Consistent marginals for the cluster chain in a symmetry-breaking field

Each site n ∈ ℤ has a spin ½, with Pauli matrices Xₙ, Yₙ, Zₙ, and

H = Σₙ [−XₙZₙ₊₁Xₙ₊₂ − Xₙ − 1.5 Zₙ].

Bound the ground-state energy per site, e, by requiring a cluster's density matrix to look translation invariant.

Gaps and percentages come from the printed, rounded numbers, unless stated otherwise.

On sites 1, 2, 3, sharing each term equally among its copies gives

K = −X₁Z₂X₃ − (1/3) (X₁ + X₂ + X₃) − (1/2) (Z₁ + Z₂ + Z₃),

whose translates add up to H. The lowest of the 8 levels of K is −2.41202. So e ≥ −2.413 (bounds are verified and rounded outwards). Averaged over translations, the true state has the same reduced density matrix (marginal) on sites 1, 2 and on 2, 3, and minimizing ⟨K⟩ under that condition raises the bound to −2.242. To see what matters, each row below requires one more operator to have the same mean on all its copies in the cluster. Each was picked for its gain and simplicity, from up to 13 tried at that step.

operator | copies' means in the previous optimal density matrix | e ≥ | part of the full gain so far | lost if only this row is dropped (from unrounded values)
Zₙ | 0.43, 0.95, 0.43 | −2.276 | 80% | 21%
ZₙXₙ₊₁ | 0.637, 0.578 | −2.275 | 81% | 10%
Xₙ | 0.681, 0.639, 0.650 | −2.260 | 89% | 14%
XₙZₙ₊₁ | 0.55, 0.63 | −2.242 | 100% | 10%

The multipliers of these conditions add terms that cancel between translates. Rounded, they give the certificate

K′ = −X₁Z₂X₃ + 0.04 X₁ − 1.08 X₂ + 0.04 X₃ − 0.82 Z₁ + 0.14 Z₂ − 0.82 Z₃ + 0.39 Z₁X₂ − 0.39 Z₂X₃ − 0.39 X₁Z₂ + 0.39 X₂Z₃.

The lowest of the 8 levels of K′ is −2.24204. So e ≥ −2.243. The last row's −2.242 uses the multipliers before rounding, in a separate certificate.

Matrix-product states of bond dimension χ give e ≤ −2.2066 (χ = 2) and −2.20895 (χ = 4 to 32). The best product state found has −2.12132, so the correlation energy is about 0.08763. The table's three lower bounds impose no condition, equal means for the terms of H, and equal marginals. The gap from the third to −2.20895 is given relative to the correlation energy.

cluster | states | no condition | terms of H | marginals | gap | time
1, 2, 3 | 8 | −2.413 | −2.275 | −2.242 | 38% | 0.01 s
1…4 | 16 | −2.275 | −2.234 | −2.228 | 22% | 0.01 s
1…5 | 32 | −2.265 | −2.220 | −2.2111 | 2.5% | 0.02 s
1…6 | 64 | −2.248 | −2.2138 | −2.2109 | 2.2% | 0.1 s
1…7 | 128 | −2.242 | −2.2119 | −2.20923 | 0.32% | 2 s

Hence −2.20923 ≤ e ≤ −2.20895. The lower bound comes from the marginals on sites 1…7, by a separate certificate that is not printed. On sites 1…7, operators outside H close 91% of the gap left at −2.2119.

uncertified mean | optimum on 3 spins | on 7 | trial state
XₙZₙ₊₁Xₙ₊₂ | 0.559 | 0.523 | 0.522
Xₙ | 0.653 | 0.681 | 0.682
Zₙ | 0.686 | 0.670 | 0.670
ZₙXₙ₊₁ | 0.578 | 0.561 | 0.561
XₙZₙ₊₁ | 0.578 | 0.561 | 0.561

The optimum has entropy 0.08 bits on sites 1, 2, 3 but 0.22 on 1, 2, a drop that no translation-invariant state can have. On 1…7 the drop is 0.061 bits.

With coefficient g on O = Zₙ, equal marginals within sites 1…6 and freshly optimized trial states with χ ≤ 16 give:

g | e ≥ | e ≤ | product state | gap | ⟨O⟩ at the optimum | in the trial state
−0.375 | −1.567587 | −1.567496 | −1.428774 | 0.066% | 0.458 | 0.458
−0.75 | −1.75501 | −1.75452 | −1.63458 | 0.41% | 0.539 | 0.537
−1.5 | −2.2109 | −2.20895 | −2.12132 | 2.2% | 0.672 | 0.670
−2.25 | −2.7569 | −2.7535 | −2.6880 | 5.2% | 0.780 | 0.778
−3 | −3.3726 | −3.3683 | −3.3146 | 8.0% | 0.857 | 0.857